Choosing operators to bound the splitting between two spin states: 8 electrons in 6 orbitals of N-methylformamide with its C1–N bond stretched to 2.40 Å

N-methylformamide (C₂H₅NO, SMILES CNC=O, with its heavy atoms numbered from the left), with its C1–N bond stretched from 1.44 to 2.40 Å. Its heavy atoms lie in the xy plane. Bond lengths in Å: N–C3 1.34; C3–O 1.20. We keep 8 electrons in 6 localized RHF/6-31G* orbitals, and freeze the other 24. Filled in the mean field: 1 = σ(C3–O), 2 = σ(C1–N), 3 = p(O), 4 = πz(N–C3). Empty: 5 = σ*(C1–N), 6 = σ*(C3–O).

Let a_p and b_p remove an up and a down electron from orbital p, and E_pq = a_p†a_q + b_p†b_q. Then H = Σ h_pq E_pq + ½ Σ (pq|rs) (E_pq E_rs − δ_qr E_ps) is defined by these rounded integrals, with h_pq = h_qp and (pq|rs) = (qp|rs) = (rs|pq). Any others are set to zero. That can drop small repulsion integrals, apart from their mean field, which we add to h. With that and the rounding, this H is only a model of the active space. Energies are in millihartree.
h11 = −4392, h22 = −2944, h33 = −3297, h44 = −3036, h55 = −2068, h66 = −2700, h12 = 67, h13 = −45, h15 = 85, h16 = 231, h23 = 90, h25 = 524, h26 = 9, h35 = 122, h36 = −29, h56 = −15
(11|11) = 917, (11|22) = 218, (11|33) = 665, (11|44) = 304, (11|55) = 188, (11|66) = 768, (22|22) = 589, (22|33) = 189, (22|44) = 484, (22|55) = 452, (22|66) = 237, (33|33) = 719, (33|44) = 252, (33|55) = 169, (33|66) = 594, (44|44) = 588, (44|55) = 342, (44|66) = 320, (55|55) = 516, (55|66) = 198, (66|66) = 708
(13|13) = 76, (15|15) = 4, (16|16) = 172, (24|24) = 54, (25|25) = 135, (26|26) = 5, (35|35) = 9, (36|36) = 32, (45|45) = 12, (46|46) = 4, (56|56) = 5
(11|12) = −8, (11|13) = −4, (11|15) = −38, (11|16) = −93, (11|23) = −18, (11|25) = −40, (11|26) = −23, (11|35) = −48, (11|36) = 6, (11|56) = 22, (22|13) = 10, (22|15) = 6, (22|16) = 25, (22|25) = −124, (22|26) = 33, (22|35) = 18, (22|56) = −28, (33|12) = −4, (33|15) = −27, (33|16) = −146, (33|23) = −16, (33|25) = −30, (33|26) = −16, (33|35) = −58, (33|36) = 7, (33|56) = 21, (44|12) = −7, (44|13) = 16, (44|16) = 36, (44|23) = −13, (44|25) = −140, (44|26) = 15, (44|36) = 5, (44|56) = −22, (55|12) = 6, (55|13) = 9, (55|15) = 13, (55|16) = 15, (55|23) = 10, (55|25) = 23, (55|26) = 20, (55|35) = 30, (55|56) = −14, (66|12) = −8, (66|13) = −4, (66|15) = −29, (66|16) = −58, (66|23) = −17, (66|25) = −47, (66|26) = −20, (66|35) = −40, (66|36) = 5, (66|56) = 17
(12|16) = −6, (12|25) = 5, (13|15) = −5, (13|36) = −32, (13|56) = 5, (15|16) = 11, (15|25) = 6, (15|35) = 5, (15|36) = 4, (16|25) = −7, (16|35) = 19, (16|36) = −4, (16|56) = −12, (23|25) = 11, (24|34) = −4, (24|45) = −20, (25|26) = −13, (25|35) = 10, (25|56) = 15, (26|56) = −4

Let E₁ be the lowest energy of this finite-basis H for 8 electrons with total spin 0 (sector 1), and E₂ that for 8 electrons with total spin 1 (sector 2), in the same orbitals. To bound E₂ − E₁ we need both energies from both sides. ⟨H⟩ is linear in the moments γ_pq = ⟨E_pq⟩ and Γ(pq|rs) = ⟨E_pq E_rs⟩ − δ_qr γ_ps, the spin-free one- and two-electron reduced density matrices (RDMs). As H is real, we can take the state to be real, with γ_pq = γ_qp and Γ(pq|rs) = Γ(rs|pq) = Γ(qp|sr). Minimizing ⟨H⟩ over all values of the moments that meet a chosen set of necessary conditions is a semidefinite program, and gives a lower bound (the variational 2-RDM method, or bootstrap).

Our operators are the excitations E_pq, the triplet excitations M_pq = √6 b_p†a_q, the singlet pairs S_pq = b_q a_p + b_p a_q, the triplet pairs T_pq = √6 a_q a_p, the hole pairs S† and T†, and c_p = √2 a_p and c†. The square roots only clear fractions. Averaging a state over all directions of its spin leaves γ and Γ unchanged, so we always do so, for trial states too. Then γ and Γ determine the averages of our operators' products. Normal ordering gives
⟨E_pq†E_rs⟩ = δ_pr γ_qs + Γ(qp|rs)
⟨M_pq†M_rs⟩ = 3δ_pr γ_qs − Γ(qp|rs) − 2Γ(qs|rp)
⟨S_pq†S_rs⟩ = Γ(pr|qs) + Γ(ps|qr)
⟨T_pq†T_rs⟩ = Γ(pr|qs) − Γ(ps|qr)
For holes, add 2δ_pq w_rs + 2δ_rs w_pq − δ_ps w_rq − δ_rq w_ps to each Γ(pq|rs), where w = δ − γ.

The N-representability conditions that we impose are:
- Sum rules, two for the number of electrons and one for the total spin: in sector 1, Σ γ_pp = 8, Σ_r Γ(pq|rr) = 7γ_pq and Σ_r Γ(pr|rq) = −2γ_pq, and in sector 2, Σ γ_pp = 8, Σ_r Γ(pq|rr) = 7γ_pq and Σ Γ(pq|qp) = −20.
- Box bounds: 0 ≤ γ_pp ≤ 2, 0 ≤ Γ(pp|qq) ≤ 4, and any other γ is within ±1 and Γ within ±2.
- ⟨A†A⟩ ≥ 0 for each single operator A above.
- The square O†O has ⟨O†O⟩ ≥ 0 for every real combination O of the operators in a chosen basis, so that their moment matrix ⟨A†B⟩ is positive semidefinite. It has a block for each type of operator, and the constant 1 counts as type E. Complete blocks give the P (S, T), Q (S†, T†) and G (E, M) conditions.

This H is small enough to diagonalize, so we do that first. To make a trial state for each sector, we take the main kets of its exact lowest state, and optimize and round their amplitudes. Each trial state, which we don't normalize, gives an upper bound. In its kets, pq creates the singlet pair a_p†b_q† + a_q†b_p†, pp creates a_p†b_p†, and a lone p creates a_p†.
ψ₁ = 500|11 22 33 44⟩ − 75|11 33 44 55⟩ − 27|22 33 44 66⟩ + 20|11 25 33 44⟩ + 9|11 23 44 55⟩ − 7|11 22 44 66⟩ + 6|11 22 35 44⟩ − 4|11 22 44 55⟩ + 4|11 33 44 56⟩ + 4|12 33 44 55⟩ − 4|16 22 35 44⟩ + 4|33 44 55 66⟩ − 2|22 33 44 56⟩ + |16 25 33 44⟩
Its energy is U₁ ≈ −16368.565, and its correlation energy, counted from its first ket, is 32. The orbitals hold 1.99, 1.95, 2.00, 2.00, 0.05 and 0.01 electrons.

ψ₂ = 200|11 22 33 4 5⟩ − 50|11 33 55 2 4⟩ − 11|11 22 55 3 4⟩ − 11|22 33 66 4 5⟩ − 4|22 33 55 1 4⟩ − 3|11 22 66 4 5⟩ + 3|33 55 66 2 4⟩ + 2|11 22 33 4 6⟩ − 2|11 25 33 4 6⟩ + 2|16 22 33 4 5⟩ − |11 26 33 4 5⟩ − |16 22 55 3 4⟩ + |22 33 66 1 4⟩ + |22 55 66 3 4⟩
Its energy is U₂ ≈ −16231.198, and its correlation energy, counted from the determinant of its most occupied natural orbitals, is 10.2. The orbitals hold 1.99, 1.94, 2.00, 1.00, 1.06 and 0.01 electrons. We also solve each sector with complete blocks beforehand, and use those bounds and the exact energies to decide when to stop.

Each sector's gap is its U minus its lower bound, a gain is a rise of that bound, and the window on E₂ − E₁ is the sum of the two gaps. We use one basis for both sectors. We start with the operators that come nearest to annihilating ψ₁:
Block E: all but the constant, E11, E22, E33, E44, E51, E52, E53, E54, E61, E62, E63 and E64
Block M: all but M51, M52, M53, M54, M61, M62, M63 and M64
Block S: S15, S16, S25, S26, S35, S36, S45, S46, S55, S56, S66
Block S†: all but S55†, S56† and S66†
Block T: all but T12, T13, T14, T23, T24 and T34
Block T†: all but T26† and T56†
Block c: c5, c6
Block c†: all but c5† and c6†
The bounds are then −17403 and −17291.

At each step we look for single operators or groups of up to three that would rule out either sector's minimizer, and shortlist them by cheap estimates that use the trial states. We try each candidate by solving both sectors again, and keep the one that narrows the window most per operator. Those that we show or work through are picked afterwards: the winner, the best for each sector alone, and a sample that favours the better ones. We give each with the lowest eigenvalue that its block would have at each sector's minimizer. It can gain only where that is negative. Choices are made before rounding, and ties or very near ties are broken arbitrarily. Gains, losses and computed bounds follow from the rounded gaps, so a very small gain or loss shows as zero. Moments, matrix entries, weights and other diagnostics are each rounded from unrounded values, so they can disagree in the last digits, or show as zero when small. Numbers are computed in floating point unless they are called proved. Proved bounds are rounded outwards, and their differences come from the printed numbers. By the minimizer we mean the optimal moments, taken near their analytic centre if they aren't unique.

The dual solution is a certificate: it writes ⟨H⟩ as the bound plus nonnegative terms, such as weighted squares. A term's slack is its value in ψ, so the slacks add up to the gap and show where the bound, or ψ, falls short. In a tight certificate, an operator's square can therefore have a large weight only if the operator nearly annihilates ψ. A certificate's split into squares isn't unique, so squares that we quote in different places can come from different splits.

Step 1. The gaps are 1034 and 1060. We try 18 candidates, and show 8.
Sector 2. Terms with most slack, taking at most one from each block: 172(2 + Γ(16|16)) has 325; 135(2 + Γ(25|25)) has 270; 38(2 + Γ(16|35)) has 76.
The minimizer in sector 1 has Γ(15|16) = −2 (−0.01 in ψ₁; coefficient 22 in ⟨H⟩, counting every term with this moment), Γ(16|16) = −2 (−0.11 in ψ₁; coefficient 172 in ⟨H⟩), γ11 = 2, γ55 = 0, γ56 = 0, γ66 = 0, Γ(15|51) = 0, Γ(15|61) = 0 and Γ(16|61) = 0. For O = E15 + E16 + E61,
⟨O†O⟩ = [γ55 + Γ(15|51)] + [γ66 + Γ(16|61)] + [γ11 + Γ(16|61)] + 2[γ56 + Γ(15|61)] + 2Γ(15|16) + 2Γ(16|16) = 0.00 + 0.00 + 2.00 + 0.00 − 4.00 − 4.00 = −6.00, against 1.8 in ψ₁.
add | eigenvalue in sector 1 | in sector 2 | gain in sector 1 | in sector 2
E51 | −3.7 | −4.1 | 114 | 111
E61 | −3.6 | −3.6 | 485 | 461
M53 | −10 | −11 | 105 | 101
M61 | −10 | −10 | 413 | 385
M63 | −8.2 | −8.1 | 151 | 141
S22 | −5.2 | −5.3 | 302 | 252
S55† | −9.0 | −11 | 387 | 407
S66† | −7.2 | −7.2 | 430 | 416
We keep E61, which moves an electron from σ(C3–O) to σ*(C3–O). To see why E16 and E61 go together, note that E16|22 33 44 66⟩ = E61|11 22 33 44⟩. These kets have amplitudes −27 and 500 in ψ₁, so they cancel in E16 + 0.054 E61. Its square averages to 0.00059 in ψ₁, against 0.0063 for E16 alone. The new certificate in sector 1 has E61 in the square of E16 + 0.22 E35 + 0.13 E61 + 0.13 E15 + …, with weight 647, and its cross terms with E61 supply all of the coefficient 172 of Γ(16|16) in ⟨H⟩.

Step 2. The gaps are 549 and 599. We try 18 candidates, and show 6.
Sector 1. Slack in each block or other part of the certificate, leaving out any that rounds to zero: box bounds 516, E 10, M 5, S 6, S† 11, T† 1.
Sector 1. Terms with most slack: 135(2 + Γ(25|25)) has 231; 32(2 + Γ(36|36)) has 63.
The minimizer in sector 2 has Γ(45|45) = −2 (0.00 in ψ₂; coefficient 12 in ⟨H⟩), γ44 = 1.20, γ55 = 0.98, Γ(44|44) = 0.41 and Γ(55|55) = 0.06. For O = S44† + S55†,
⟨O†O⟩ = [4 − 4γ44 + 2Γ(44|44)] + [4 − 4γ55 + 2Γ(55|55)] + 4Γ(45|45) = 0.02 + 0.20 − 8.00 = −7.78, against less than 0.01 in ψ₂.
add | eigenvalue 1 | eigenvalue 2 | gain 1 | gain 2
E51 | −3.2 | −3.6 | 70 | 68
E52 | −3.2 | −3.6 | 342 | 318
M51, M52, M53 | −16 | −17 | 421 | 379
S13 | −3.8 | −3.8 | 40 | 36
S22 | −5.2 | −5.3 | 295 | 260
S55† | −9.0 | −11 | 384 | 406
We keep S55†, which puts a singlet pair into σ*(C1–N). The new certificate in sector 2 has S55† in the square of S22† + 0.25 S55† + 0.15 S23† + 0.09 S26† + …, with weight 134, and its cross terms with S55† supply all of the coefficient 135 of Γ(25|25) in ⟨H⟩.

Step 3. The gaps are 165.3 and 193.2. We try 17 candidates, and show 8.
Sector 1. Terms with most slack: 32(2 + Γ(36|36)) has 63; 26(2 − Γ(25|26)) has 52; 8.0(2 + Γ(15|36)) has 16.
Sector 2. Slack by part: box bounds 149, E 28, M 3, S 4, S† 3, T 1, T† 5.
The minimizer in sector 2 has Γ(46|46) = −2 (0.00 in ψ₂; coefficient 4 in ⟨H⟩), Γ(36|36) = −2 (−0.03 in ψ₂; coefficient 32 in ⟨H⟩), γ33 = 1.82, γ44 = 1.22, γ66 = 0.16, Γ(33|33) = 1.65, Γ(34|34) = 0.00, Γ(44|44) = 0.44 and Γ(66|66) = 0.03. For O = S33† + S44† + S66†,
⟨O†O⟩ = [4 − 4γ33 + 2Γ(33|33)] + [4 − 4γ44 + 2Γ(44|44)] + [4 − 4γ66 + 2Γ(66|66)] + 4Γ(34|34) + 4Γ(36|36) + 4Γ(46|46) = 0.02 + 0.00 + 3.42 + 0.00 − 8.00 − 8.00 = −12.56, against 3.9 in ψ₂.
add | eigenvalue 1 | eigenvalue 2 | gain 1 | gain 2
E62 | −2.0 | −2.1 | 53.9 | 53.1
M52 | −3.8 | −4.6 | 51.2 | 50.8
M53 | −2.2 | −3.0 | 16.1 | 14.6
M61 | −2.2 | −2.4 | 21.8 | 17.9
S13 | −1.4 | −1.4 | 15.8 | 14.7
S22, S33, S44 | −5.7 | −6.1 | 131.2 | 121.2
S56† | −3.7 | −4.1 | 68.6 | 71.4
S66† | −5.2 | −5.5 | 87.8 | 100.8
We keep S66†, which puts a singlet pair into σ*(C3–O). Note that S11†|22 33 66 4 5⟩ = S66†|11 22 33 4 5⟩. These kets have amplitudes −11 and 200 in ψ₂, so they cancel in S11† + 0.055 S66†. Its square averages to 0.00002 in ψ₂, against 0.012 for S11† alone. The new certificate in sector 2 has S66† in the square of S11† + 0.31 S33† + 0.13 S66† − 0.13 S16† + …, with weight 197, and its cross terms with S66† supply all of the coefficient 32 of Γ(36|36) in ⟨H⟩.

Step 4. The gaps are 77.5 and 92.4. We try 15 candidates, and show 7.
Sector 1. Slack by part: box bounds 68, E 5, M 3, S† 2.
The minimizer in sector 2 has Γ(25|26) = 2 (0.00 in ψ₂; coefficient −26 in ⟨H⟩), γ22 = 1.92, γ55 = 1.02, γ66 = 0.09, Γ(22|22) = 1.85, Γ(55|66) = 0.17 and Γ(56|65) = −0.08. For O = S22† − 0.9 S56†,
⟨O†O⟩ = [4 − 4γ22 + 2Γ(22|22)] + 0.81[2 − γ55 − γ66 + Γ(55|66) + Γ(56|65)] − 3.6Γ(25|26) = 0.02 + 0.79 − 7.20 = −6.39, against 0.76 in ψ₂.
add | eigenvalue 1 | eigenvalue 2 | gain 1 | gain 2
E62 | −1.2 | −1.2 | 43.8 | 43.5
E63 | −1.2 | −1.3 | 16.0 | 15.9
M63 | −0.89 | −1.0 | 17.1 | 16.6
S13 | −1.4 | −1.5 | 16.3 | 15.9
S22 | −2.5 | −2.5 | 52.1 | 44.9
S56† | −3.7 | −4.1 | 69.2 | 70.7
T13 | −0.48 | −0.29 | 11.3 | 4.8
We keep S56†, which puts a singlet pair into σ*(C1–N) and σ*(C3–O).

Step 5. The gaps are 8.33 and 21.68. We try 24 candidates, and show 6.
Sector 2. Terms with most slack: the square of E16 + 0.68 E35 − 0.28 E25 − 0.27 E56 + … with weight 120 has 5; the square of S11† + 0.29 S33† + 0.14 S66† − 0.09 S15† + … with weight 213 has 5; the square of T36 − 0.05 T26 − 0.05 T16 + 0.03 T56 + … with weight 68 has 1.4.
Sector 2. The off-diagonal moments that lower the minimizer's energy most, relative to ψ₂, are Γ(25|44) = −0.16 (−0.23 in ψ₂; coefficient −280 in ⟨H⟩), Γ(16|16) = −0.23 (−0.11 in ψ₂; coefficient 172 in ⟨H⟩), Γ(16|33) = 0.09 (0.04 in ψ₂; coefficient −292 in ⟨H⟩) and Γ(22|25) = −0.20 (−0.23 in ψ₂; coefficient −248 in ⟨H⟩).
The minimizer in sector 2 has Γ(55|66) = 0.156 (0.01 in ψ₂), γ33 = 1.90, γ55 = 1.02, γ66 = 0.08, Γ(33|33) = 1.80, Γ(33|55) = 2.00, Γ(33|66) = 0.00, Γ(55|55) = 0.09 and Γ(66|66) = 0.01. For O = E55 − 0.9 E66 − 0.5 E33,
⟨O†O⟩ = [γ55 + Γ(55|55)] + 0.81[γ66 + Γ(66|66)] + 0.25[γ33 + Γ(33|33)] − 1.8Γ(55|66) − Γ(33|55) + 0.9Γ(33|66) = 1.110 + 0.073 + 0.925 − 0.281 − 2.000 + 0.000 = −0.173, against 0.075 in ψ₂.
add | eigenvalue 1 | eigenvalue 2 | gain 1 | gain 2
1 | −0.0012 | −0.060 | 0.05 | 0.97
E33 | −0.0012 | −0.13 | 0.07 | 6.32
M52, M61 | −0.089 | −0.035 | 1.84 | 1.38
M61 | −0.022 | −0.030 | 1.18 | 0.90
T26† | −0.0014 | −0.015 | 0.10 | 0.51
T56† | −0.051 | −0.11 | 2.00 | 3.62
We keep E33, which counts the electrons in p(O). Note that E55|11 22 33 4 5⟩ = 0.5 E33|11 22 33 4 5⟩. So this ket of ψ₂ is annihilated by E55 − 0.5 E33. Its square averages to 0.066 in ψ₂, against 1.2 for E55 alone. The new certificate in sector 2 has E33 in the square of E66 − 0.79 E55 + 0.7 E56 + 0.48 E33 + …, with weight 56.

Step 6. The gaps are 8.26 and 15.36. We try 22 candidates, and show 6.
The minimizer in sector 1 has Γ(16|25) = 0.24 (0.01 in ψ₁; coefficient −14 in ⟨H⟩). For A = E16, B = E25, C = E52 and D = E61,
⟨A†A⟩ = γ66 + Γ(16|61) = 0.010
⟨A†B⟩ = Γ(16|52) = −0.018, ⟨B†B⟩ = γ55 + Γ(25|52) = 0.06
⟨A†C⟩ = Γ(16|25) = 0.24, ⟨B†C⟩ = Γ(25|25) = −0.30, ⟨C†C⟩ = γ22 + Γ(25|52) = 1.94
⟨A†D⟩ = Γ(16|16) = −0.14, ⟨B†D⟩ = Γ(16|25) = 0.24, ⟨C†D⟩ = Γ(16|52) = −0.02, ⟨D†D⟩ = γ11 + Γ(16|61) = 1.99
So O = A − 0.8B − 0.2C + 0.2D has ⟨O†O⟩ = −0.089, against 0.057 in ψ₁.
add | eigenvalue 1 | eigenvalue 2 | gain 1 | gain 2
E44 | −0.0033 | −0.055 | 0.52 | 4.48
E52 | −0.062 | −0.041 | 1.52 | 3.81
M53, M61 | −0.022 | −0.040 | 1.16 | 1.28
M63 | −0.0048 | −0.0025 | 0.14 | 0.04
S22 | −0.022 | −0.012 | 1.20 | 0.93
T56† | −0.048 | −0.056 | 2.05 | 2.95
We keep E52, which moves an electron from σ(C1–N) to σ*(C1–N). The new certificate in sector 2 has E52 in the square of E55 − 0.78 E66 − 0.46 E33 + 0.27 E52 + …, with weight 120, and its cross terms with E52 supply −30 of the coefficient −60 of Γ(25|33) in ⟨H⟩.

Step 7. The gaps are 6.74 and 11.55. We try 18 candidates, and show 6.
The minimizer in sector 1 has Γ(16|61) = −0.004 (0.000 in ψ₁; coefficient 172 in ⟨H⟩) and Γ(16|16) = −0.133 (−0.107 in ψ₁; coefficient 172 in ⟨H⟩). For A = E16, B = E22, C = E33 and D = E61,
⟨A†A⟩ = γ66 + Γ(16|61) = 0.0101
⟨A†B⟩ = Γ(16|22) = −0.0073, ⟨B†B⟩ = γ22 + Γ(22|22) = 3.896
⟨A†C⟩ = Γ(16|33) = 0.0082, ⟨B†C⟩ = Γ(22|33) = 3.876, ⟨C†C⟩ = γ33 + Γ(33|33) = 3.956
⟨A†D⟩ = Γ(16|16) = −0.1330, ⟨B†D⟩ = Γ(16|22) = −0.007, ⟨C†D⟩ = Γ(16|33) = 0.008, ⟨D†D⟩ = γ11 + Γ(16|61) = 1.99
So O = A + 0.16B − 0.16C + 0.07D has ⟨O†O⟩ = −0.0015, against 0.0033 in ψ₁.
add | eigenvalue 1 | eigenvalue 2 | gain 1 | gain 2
1 | −0.0033 | −0.010 | 0.79 | 2.41
E11 | −0.0016 | −0.022 | 0.19 | 3.42
E22 | −0.010 | −0.014 | 1.19 | 1.01
E53 | −0.024 | −0.057 | 2.09 | 2.76
M53 | −0.0029 | −0.028 | 0.15 | 0.87
T13 | −0.013 | 0.0081 | 0.20 | 0.00
We keep E53, which moves an electron from p(O) to σ*(C1–N).

Step 8. The gaps are 4.65 and 8.79. We try 22 candidates, and show 9.
The minimizer in sector 2 has Γ(26|62) = −0.020 (−0.007 in ψ₂; coefficient 5 in ⟨H⟩). For A = E26, B = E33, C = E66 and D = 1,
⟨A†A⟩ = γ66 + Γ(26|62) = 0.00040
⟨A†B⟩ = Γ(26|33) = 0.0060, ⟨B†B⟩ = γ33 + Γ(33|33) = 3.9544
⟨A†C⟩ = Γ(26|66) = 0.0014, ⟨B†C⟩ = Γ(33|66) = 0.0272, ⟨C†C⟩ = γ66 + Γ(66|66) = 0.024
⟨A†D⟩ = γ26 = 0.00144, ⟨B†D⟩ = γ33 = 1.9840, ⟨C†D⟩ = γ66 = 0.0206, ⟨D†D⟩ = 1
So O = A − 0.3B − 0.2C + 0.6D has ⟨O†O⟩ = −0.0011, against 0.0010 in ψ₂.
add | eigenvalue 1 | eigenvalue 2 | gain 1 | gain 2
1 | −0.00056 | −0.0044 | 0.11 | 0.98
E11 | −0.0021 | −0.018 | 0.06 | 2.37
E11, E22 | −0.013 | −0.021 | 2.87 | 4.21
E22 | −0.0071 | −0.0034 | 0.89 | 0.31
E51 | −0.00020 | −0.0044 | 0.04 | 0.15
M51 | −0.000047 | −0.0025 | 0.00 | 0.04
M62 | −0.00049 | −0.00022 | 0.02 | 0.01
S11 | −0.019 | −0.030 | 1.51 | 1.10
S33 | −0.0031 | −0.0026 | 0.10 | 0.06
We keep E11 and E22. The sum E11 + E66 counts the electrons in σ(C3–O) and σ*(C3–O) together, and that number fluctuates much less than its parts: its variance is 0.0015 in ψ₂, against 0.013 for E11 alone. The new certificate in sector 2 has E11 in the square of E55 − 0.93 E66 − 0.73 E11 + 0.63 E22 + …, with weight 116.

Step 9. The gaps are 1.782 and 4.58. We try 20 candidates, and show 6.
Sector 2. Terms with most slack: the square of S11† + 0.63 S33† − 0.2 S13† + 0.19 S22† + … with weight 179 has 0.9; the square of E16 − 0.32 E66 + 0.16 E55 − 0.13 E33 + … with weight 431 has 0.8; the square of T16† + 0.93 T13† − 0.16 T12† + 0.16 T36† + … with weight 64 has 0.19.
The minimizer in sector 1 has Γ(36|36) = −0.061 (−0.027 in ψ₁; coefficient 32 in ⟨H⟩), Γ(66|66) = 0.0053 (0.0062 in ψ₁), Γ(16|16) = −0.113 (−0.107 in ψ₁; coefficient 172 in ⟨H⟩), Γ(11|11) = 1.99, Γ(13|13) = 0.00 and Γ(33|33) = 1.99. For O = S66 + 0.06 S11 + 0.03 S33,
⟨O†O⟩ = 2Γ(66|66) + 0.0072Γ(11|11) + 0.0018Γ(33|33) + 0.24Γ(16|16) + 0.12Γ(36|36) + 0.0072Γ(13|13) = 0.0106 + 0.0143 + 0.0036 − 0.0271 − 0.0073 + 0.0000 = −0.0059, against 0.0013 in ψ₁.
add | eigenvalue 1 | eigenvalue 2 | gain 1 | gain 2
1 | −0.00025 | −0.0030 | 0.127 | 2.07
M52 | −0.0015 | −0.00061 | 0.024 | 0.02
M62 | −0.0016 | −0.00038 | 0.061 | 0.01
S11, S33 | −0.0074 | −0.014 | 0.415 | 0.54
S11, S33, S44 | −0.0076 | −0.017 | 0.434 | 0.56
T26† | −0.00083 | −0.0032 | 0.039 | 0.28
We keep the constant.

Step 10. The gaps are 1.655 and 2.508. We try 22 candidates, and show 6.
Sector 2. Terms with most slack: the square of S11† + 0.96 S33† + 0.39 S22† − 0.39 S15† + … with weight 97 has 0.5; the square of E56 + 0.47 E11 + 0.45 E66 − 1.34 + … with weight 108 has 0.36.
The minimizer in sector 1 has Γ(25|65) = −0.004 (0.000 in ψ₁; coefficient 30 in ⟨H⟩) and Γ(11|25) = 0.141 (0.131 in ψ₁; coefficient −80 in ⟨H⟩). For A = M11, B = M25, C = M56 and D = M52,
⟨A†A⟩ = 3γ11 − 3Γ(11|11) = 0.00140
⟨A†B⟩ = −Γ(11|25) − 2Γ(12|51) = −0.00168, ⟨B†B⟩ = 3γ55 − 2Γ(22|55) − Γ(25|52) = 0.13426
⟨A†C⟩ = −Γ(11|56) − 2Γ(15|61) = 0.00070, ⟨B†C⟩ = −3Γ(25|65) = 0.01342, ⟨C†C⟩ = 3γ66 − 2Γ(55|66) − Γ(56|65) = 0.0060
⟨A†D⟩ = −Γ(11|25) − 2Γ(12|51) = −0.0017, ⟨B†D⟩ = −3Γ(25|25) = 0.8736, ⟨C†D⟩ = 3γ26 − Γ(25|56) − 2Γ(26|55) = 0.0679, ⟨D†D⟩ = 3γ22 − 2Γ(22|55) − Γ(25|52) = 5.831
So O = A + 0.9B − 0.7C − 0.13D has ⟨O†O⟩ = −0.00090, against 0.012 in ψ₁.
add | eigenvalue 1 | eigenvalue 2 | gain 1 | gain 2
E63 | −0.0018 | −0.0018 | 0.238 | 0.199
M52 | −0.0019 | −0.00028 | 0.033 | 0.013
M63 | −0.0019 | −0.0026 | 0.074 | 0.107
S11 | −0.0051 | −0.0050 | 0.084 | 0.010
S11, S22 | −0.0054 | −0.010 | 0.102 | 0.136
S11, S33 | −0.0082 | −0.0084 | 0.385 | 0.233
We keep E63, which moves an electron from p(O) to σ*(C3–O). Note that E36|11 22 44 66⟩ = E63|11 22 33 44⟩. These kets have amplitudes −7 and 500 in ψ₁, so they cancel in E36 + 0.014 E63. Its square averages to 0.00013 in ψ₁, against 0.00050 for E36 alone.

Step 11. The gaps are 1.417 and 2.309. We try 24 candidates, and show 8.
Sector 2. Slack by part: E 1.22, M 0.07, S† 0.99, T† 0.03.
The minimizer in sector 1 has Γ(11|66) = 0.0025 (0.0013 in ψ₁) and Γ(16|16) = −0.113 (−0.107 in ψ₁; coefficient 172 in ⟨H⟩). For A = M16 and B = M61,
⟨A†A⟩ = 3γ66 − 2Γ(11|66) − Γ(16|61) = 0.0174
⟨A†B⟩ = −3Γ(16|16) = 0.340, ⟨B†B⟩ = 3γ11 − 2Γ(11|66) − Γ(16|61) = 5.97
So O = A − 0.06B has ⟨O†O⟩ = −0.0019, against 0.00040 in ψ₁.
add | eigenvalue 1 | eigenvalue 2 | gain 1 | gain 2
E62 | −0.00095 | −0.000081 | 0.111 | 0.016
M52, M61 | −0.0050 | −0.0024 | 0.181 | 0.116
M61 | −0.0032 | −0.0023 | 0.136 | 0.096
S11, S22, S33 | −0.0067 | −0.011 | 0.247 | 0.405
S12 | −0.00024 | −0.000015 | 0.000 | 0.000
S33 | −0.00012 | −0.00050 | 0.000 | 0.000
S44 | −0.000003 | −0.0050 | 0.000 | 0.003
T56† | −0.0023 | −0.00054 | 0.071 | 0.009
We keep M61, which moves an electron from σ(C3–O) to σ*(C3–O) and flips its spin. Note that M16|22 33 44 66⟩ = −M61|11 22 33 44⟩. These kets have amplitudes −27 and 500 in ψ₁, so they cancel in M16 − 0.054 M61. Its square averages to 0.00017 in ψ₁, against 0.017 for M16 alone. The new certificate in sector 1 has M61 in the square of M16 − 0.51 M11 − 0.23 M66 − 0.06 M61 + …, with weight 129, and its cross terms with M61 supply 44 of the coefficient 172 of Γ(16|16) in ⟨H⟩.

Step 12. The gaps are 1.281 and 2.213. We try 24 candidates, and show 6.
The minimizer in sector 1 has Γ(36|36) = −0.045 (−0.027 in ψ₁; coefficient 32 in ⟨H⟩), Γ(16|16) = −0.1117 (−0.107 in ψ₁; coefficient 172 in ⟨H⟩), Γ(11|11) = 1.99, Γ(13|13) = 0.00, Γ(33|33) = 2.00 and Γ(66|66) = 0.00645. For O = S66 + 0.06 S11 + 0.02 S33,
⟨O†O⟩ = 2Γ(66|66) + 0.0072Γ(11|11) + 0.0008Γ(33|33) + 0.24Γ(16|16) + 0.08Γ(36|36) + 0.0048Γ(13|13) = 0.01290 + 0.01433 + 0.00160 − 0.02681 − 0.00360 + 0.00000 = −0.00158, against 0.00040 in ψ₁.
add | eigenvalue 1 | eigenvalue 2 | gain 1 | gain 2
E51 | −0.00080 | −0.00049 | 0.172 | 0.022
E62 | −0.00095 | −0.000068 | 0.129 | 0.010
M51 | −0.0017 | −0.00022 | 0.049 | 0.007
M52 | −0.0045 | −0.00057 | 0.045 | 0.020
S11, S33 | −0.0030 | −0.0057 | 0.098 | 0.054
S22 | −0.00040 | −0.0071 | 0.001 | 0.163
We keep E51, which moves an electron from σ(C3–O) to σ*(C1–N).

Step 13. The gaps are 1.109 and 2.191. We try 23 candidates, and show 8.
The minimizer in sector 1 has γ55 = 0.0513 (0.0492 in ψ₁). For A = T25† and B = T56†,
⟨A†A⟩ = 6 − 3γ22 − 3γ55 + Γ(22|55) − Γ(25|52) = 0.0000
⟨A†B⟩ = 3γ26 + Γ(25|56) − Γ(26|55) = 0.078, ⟨B†B⟩ = 6 − 3γ55 − 3γ66 + Γ(55|66) − Γ(56|65) = 5.83
So O = A − 0.01B has ⟨O†O⟩ = −0.0010, against 0.00092 in ψ₁.
add | eigenvalue 1 | eigenvalue 2 | gain 1 | gain 2
E62 | −0.0010 | −0.000069 | 0.133 | 0.012
M51 | −0.00022 | −0.000085 | 0.013 | 0.002
M53 | −0.00032 | −0.000049 | 0.019 | 0.005
M62 | −0.0020 | −0.00020 | 0.087 | 0.006
M64 | −0.000080 | 0 | 0.001 | 0.000
S14 | 0.0005 | −0.00013 | 0.000 | 0.002
S22 | −0.00083 | −0.0072 | 0.002 | 0.155
T56† | −0.0013 | −0.00027 | 0.063 | 0.019
We keep S22, which takes a singlet pair from σ(C1–N).

Step 14. The gaps are 1.107 and 2.036. We try 20 candidates, and show 9.
Sector 1. Slack by part: E 0.49, M 0.14, S 0.02, S† 0.36, T† 0.10.
The minimizer in sector 1 has γ55 = 0.0513 (0.0492 in ψ₁). For A = T25† and B = T56†,
⟨A†A⟩ = 6 − 3γ22 − 3γ55 + Γ(22|55) − Γ(25|52) = 0.0000
⟨A†B⟩ = 3γ26 + Γ(25|56) − Γ(26|55) = 0.077, ⟨B†B⟩ = 6 − 3γ55 − 3γ66 + Γ(55|66) − Γ(56|65) = 5.83
So O = A − 0.01B has ⟨O†O⟩ = −0.0010, against 0.00092 in ψ₁.
add | eigenvalue 1 | eigenvalue 2 | gain 1 | gain 2
E62 | −0.00093 | −0.00010 | 0.132 | 0.013
M52 | −0.0044 | −0.00029 | 0.046 | 0.016
M53 | −0.00030 | −0.000058 | 0.018 | 0.005
S11, S23, S33 | −0.0051 | −0.0026 | 0.133 | 0.256
S11, S33 | −0.0042 | −0.0024 | 0.104 | 0.159
S11, S33, S44 | −0.0044 | −0.020 | 0.116 | 0.196
S11, S44 | −0.0026 | −0.018 | 0.007 | 0.018
S33 | −0.00058 | −0.000047 | 0.003 | 0.002
T56† | −0.0013 | −0.00035 | 0.062 | 0.019
We keep E62, which moves an electron from σ(C1–N) to σ*(C3–O).

With 15 operators added, the gaps are 0.975 and 2.023. We stop here, because little is left to gain in this way. Complete blocks would leave 0.619 and 1.644.

The sum-of-squares certificate for the conditions that we chose, rounded to rational numbers and verified in exact arithmetic, proves E₁ ≥ −16369.540. These are some of its main squares:
weight | operator | slack
788 | E16 − 0.23 E11 − 0.23 E66 + 0.84 + … | 0.09
296 | E66 + 0.96 E11 + 0.45 E33 − 2.34 + … | 0.20
167 | S22† − 0.22 S25† + 0.14 S55† + 0.09 S23† + … | 0.03
115 | E25 − 0.35 E26 + 0.16 E52 − 0.19 + … | 0.03
The sum E11 + E66 counts the electrons in σ(C3–O) and σ*(C3–O) together, and that number fluctuates much less than its parts: its variance is 0.0010 in ψ₁, against 0.012 for E11 alone.

The sum-of-squares certificate for the conditions that we chose, rounded to rational numbers and verified in exact arithmetic, proves E₂ ≥ −16233.221. These are some of its main squares:
weight | operator | slack
384 | E66 + 0.98 E11 + 0.5 E33 − 2.88 + … | 0.15
82 | T24† + 0.25 T45† − 0.05 T14† + … | 0.02
79 | E45 + 0.25 E42 + 0.1 E24 + 0.07 E14 + … | 0.01
51 | S55 + 0.5 S25 + 0.15 S16 + 0.15 S56 + … | 0.11

With the trial states, we have proved −16369.540 ≤ E₁ ≤ −16368.564 and −16233.221 ≤ E₂ ≤ −16231.197, and so 135.343 ≤ E₂ − E₁ ≤ 138.343. In particular, sector 1 is the lower. This holds for this rounded H, and is not a bound for the real molecule. Our earlier diagonalization gave E₂ − E₁ ≈ 137.432.